Density-matrix conditions for the cation of 2,1,3-benzothiadiazole in the Pariser–Parr–Pople model

The neutral parent is C₆H₄N₂S, with the SMILES c1ccc2nsnc2c1. Its nine heavy atoms, numbered in that order, have one π orbital each, and the 10 bonds are 1–2–…–9, 1–9 and 4–8. The Hamiltonian is H = −t Σ hᵢⱼ + Σ εᵢnᵢ + U Σ nᵢ↑nᵢ↓ + Σ Vᵢⱼ(nᵢ − zᵢ)(nⱼ − zⱼ), where hᵢⱼ = Σσ (c†ᵢσ cⱼσ + h.c.) hops along a bond. Here t = 2.4 eV and U = 11.13 eV. The site energy εᵢ is −2 eV on nitrogens 5 and 7, −8 eV on sulfur 6, and 0 elsewhere. The core charge zᵢ is 2 on atom 6, and 1 elsewhere. The geometry is idealized as flat, with bonds of 1.4 Å and regular rings. The last sum has each pair of atoms once. At r Å apart, Vᵢⱼ is the Mataga–Nishimoto form U/(1 + Ur/14.4) rounded to 0.01 eV, which at the shortest distances gives 5.35 eV at 1.40 Å, 4.05 eV at 2.265 Å and 3.87 eV at 2.425 Å.

We bound E₀, the lowest energy of this finite lattice model with nine π electrons and any spin, by minimizing ⟨H⟩ under conditions that every two-electron density matrix obeys. The dual solutions are verified in interval arithmetic.

Bounds are rounded outwards (lower ones down, upper ones up). Gaps, gains and their percentages come from the printed numbers.

The Hückel levels are −9.689, −5.123, −3.549, −3.065, −1.676, 0.340, 2.737, 2.902 and 5.123 eV, so nine free electrons leave an open shell, with one in the orbital at −1.676 eV. The best determinant found gives E₀ ≤ −28.541 eV and a Lanczos vector of spin 1/2 over 15,876 determinants gives E₀ ≤ −30.322 eV, a correlation energy of 1.781 eV.

Averaged over spin rotations and the symmetry (1↔2, 3↔9, 4↔8, 5↔7), the one- and two-electron density matrices have 906 distinct entries, which fix ⟨H⟩ and are tied by ⟨Σnᵢ⟩ = 9 and ⟨c†c(Σnᵢ − 9)⟩ = 0. Condition D asks for ⟨A†A⟩ ≥ 0 for every combination A of products cc, which gives blocks of 45 singlet and 36 triplet pairs. Alone, it lets all 36 electron pairs take the ground state of two electrons with the one-body terms divided by 8, after the products of charges are expanded. That energy is at least −7.1316 eV for a singlet and −7.1262 eV for a triplet, so E₀ ≥ 172.01 + 36×(−7.1316) = −84.7276 eV. This puts 4.91 electrons in one orbital.

Q does the same for c†c†, and G for c†c less a constant, with 81 charge and 81 spin operators. T1 and T2 ask for ⟨A†A + AA†⟩ ≥ 0 with A made of ccc or of c†cc, in which three-electron terms cancel. Here their terms lie on at most two atoms or on one of the 13 connected triples. Symmetry splits the blocks further.

conditions | largest block | seconds | E₀ ≥ | gap/correlation energy
DQ | 25 | 1 | −40.592 | 577%
DG | 41 | 3.1 | −31.530 | 68%
DQG | 41 | 3.4 | −31.199 | 49%
DQG + T1 | 49 | 4.1 | −31.019 | 39%
DQG + T2 terms within a bond | 41 | 3.3 | −31.199 | 49%
DQG + T2 terms on any two atoms | 113 | 4.9 | −31.082 | 43%
DQG + T1 + T2 | 152 | 11 | −30.856 | 30%
DQG at Sᶻ = ½, without the spin average | 81 | 45 | −30.945 | 35%

The optima found violate the missing conditions by these lowest eigenvalues, for A with a unit vector of coefficients over distinct products of spin orbitals.

optimum | Q (singlet, triplet) | G (charge, spin) | T1 (spin ½, 3/2) | T2 (spin ½, 3/2)
D | −3.4, −3.4 | −15, −17 | −3.3, −1.2 | −9.8, −9.0
DQ | imposed | −3.0, −1.6 | −0.50, −0.50 | −3.0, −1.4
DG | −0.13, −0.015 | imposed | −0.063, −0.0012 | −0.062, −0.018
DQG | imposed | imposed | −0.017, −0.013 | −0.018, −0.015
DQG + T1 | imposed | imposed | imposed | −0.011, −0.011

A most violated T2 operator at the DQG optimum has 2%, 80% and 18% of its weight on one, two and three atoms. Of the 0.343 eV that T1 and T2 gain together, T1 alone brings 52% and T2 within bonds 0%. Taking one block out of DQG lowers its unrounded bound (in eV) by 7.405 for G's charge block, 0.619 for G's spin block, 0.306 for Q's singlets, 0.287 for D's singlets, 0.043 for D's triplets and 0.002 for Q's triplets. Some of the uncertified optimal moments compare with the symmetry-averaged trial state's as follows.

moment | DQ | DQG | all five | trial state
⟨n₁⟩ | 1.000 | 0.916 | 0.916 | 0.925
⟨n₃⟩ | 0.999 | 0.870 | 0.881 | 0.850
⟨n₄⟩ | 0.994 | 0.989 | 0.974 | 1.002
⟨n₅⟩ | 1.006 | 1.144 | 1.151 | 1.137
⟨n₆⟩ | 1.002 | 1.161 | 1.156 | 1.172
⟨n₁↑n₁↓⟩ | 0.000 | 0.112 | 0.118 | 0.134
⟨n₃↑n₃↓⟩ | 0.003 | 0.081 | 0.098 | 0.097
⟨n₄↑n₄↓⟩ | 0.030 | 0.156 | 0.164 | 0.193
⟨n₅↑n₅↓⟩ | 0.010 | 0.223 | 0.239 | 0.240
⟨n₆↑n₆↓⟩ | 0.002 | 0.243 | 0.247 | 0.270
⟨h₁₂⟩ | 0.00008 | 1.221 | 1.195 | 1.319
⟨h₁₉⟩ | 0.001 | 1.077 | 1.108 | 1.047
⟨h₃₄⟩ | 0.058 | 1.030 | 1.059 | 1.092
⟨h₄₅⟩ | 0.112 | 1.010 | 1.029 | 1.002
⟨h₄₈⟩ | 0.776 | 0.925 | 0.905 | 0.966
⟨S₁·S₂⟩ | 0.000 | −0.292 | −0.266 | −0.293
⟨S₁·S₉⟩ | −0.0003 | −0.232 | −0.228 | −0.174
⟨S₃·S₄⟩ | −0.012 | −0.215 | −0.205 | −0.193
⟨S₄·S₅⟩ | −0.027 | −0.198 | −0.190 | −0.153
natural occupation 4 | 1.000 | 1.777 | 1.722 | 1.893
natural occupation 5 | 1.000 | 1.094 | 1.149 | 1.009
natural occupation 6 | 1.000 | 0.129 | 0.122 | 0.103

As the electron number N varies, the first three rungs give these lower bounds.

N | best determinant | trial spin | E₀ ≤ | DQ | DG | DQG | last gap/correlation energy
8 | −26.230 | 0 | −27.767 | −35.897 | −28.966 | −28.697 | 61%
9 | −28.541 | 1/2 | −30.322 | −40.592 | −31.530 | −31.199 | 49%
10 | −26.178 | 0 | −28.120 | −34.870 | −28.948 | −28.521 | 21%
11 | −16.880 | 1/2 | −18.365 | −22.593 | −19.980 | −18.934 | 38%
12 | −2.634 | 0 | −4.041 | −6.907 | −5.655 | −4.408 | 26%